Onsager's bound for 120 ions in an anisotropic harmonic trap

120 classical point ions move in three dimensions, each of charge q = 1. A pair at distance r has the energy qq′/r, and the trap gives each particle (x² + 2y² + 2z²)/2. Enclose the lowest energy E₀.

Bounds are rounded outwards (lower ones down, upper ones up), and the balanced spring constants down. Gaps come from the printed bounds.

Onsager's idea is to smear each charge over a ball of radius a. By Newton's theorem that can only lower the repulsions, and it adds the self-energy 3q²/(5a). The result is a charged fluid, whose energy is convex in its density, so it can't lie below the fluid's equilibrium.

The fluid. A uniform ellipsoid with charge Q = 120 cancels the trap if its semi-axes have the product 3Q/5 = 72 and its depolarizing factors are 1/5, 2/5 and 2/5. The semi-axes X, Y, Z = 6.03721, 3.45341, 3.45341 balance spring constants of 0.99999, 1.99999, 1.99999, just below the true ones, which keeps the bound valid. Its energy is 0.9Q² R_F(X², Y², Z²) = 12960 × 0.2337557 ≈ 3029.47, with Carlson's elliptic integral.

Smearing also raises a particle's trap energy by (1/2)qa². The two costs are least at a³ = (3/5)q, when the ball has the fluid's density, and then total 0.9q²/a. So a = 0.8434, and with the unrounded a each particle costs 1.06707. Subtracting 128.05 gives E₀ ≥ 2901.42.

The best of 297 numerical descents gives 2901.42 ≤ E₀ ≤ 2903.16. Smearing adds 17.07 to each of its second moments Σqx², which the table compares with the fluid's.
axis | fluid's edge | farthest particle | fluid's moment | crystal's | smeared crystal's
x | 6.04 | 5.37 | 874.7 | 857.9 | 875.0
y | 3.45 | 2.85 | 286.2 | 269.4 | 286.5
z | 3.45 | 2.86 | 286.2 | 269.4 | 286.5

Overlapping balls account for 17.4% of the gap (uncertified, from unrounded values): 473 pairs within 1.69, the closest at 1.34. The rest is the smeared crystal's energy above the fluid's. Relative to the correlation energy, 126.3, by which the crystal undercuts the 3029.47 of the fluid, the gap is 1.4%. Other shapes, each at its best size, do no better:
smearing | lower bound | gap
hollow spheres | 2895.03 | 6.4%
Gaussian clouds | 2897.08 | 4.8%

By the virial theorem the trap holds a third of E₀, so in any ground state its energy is between 967.14 and 967.72.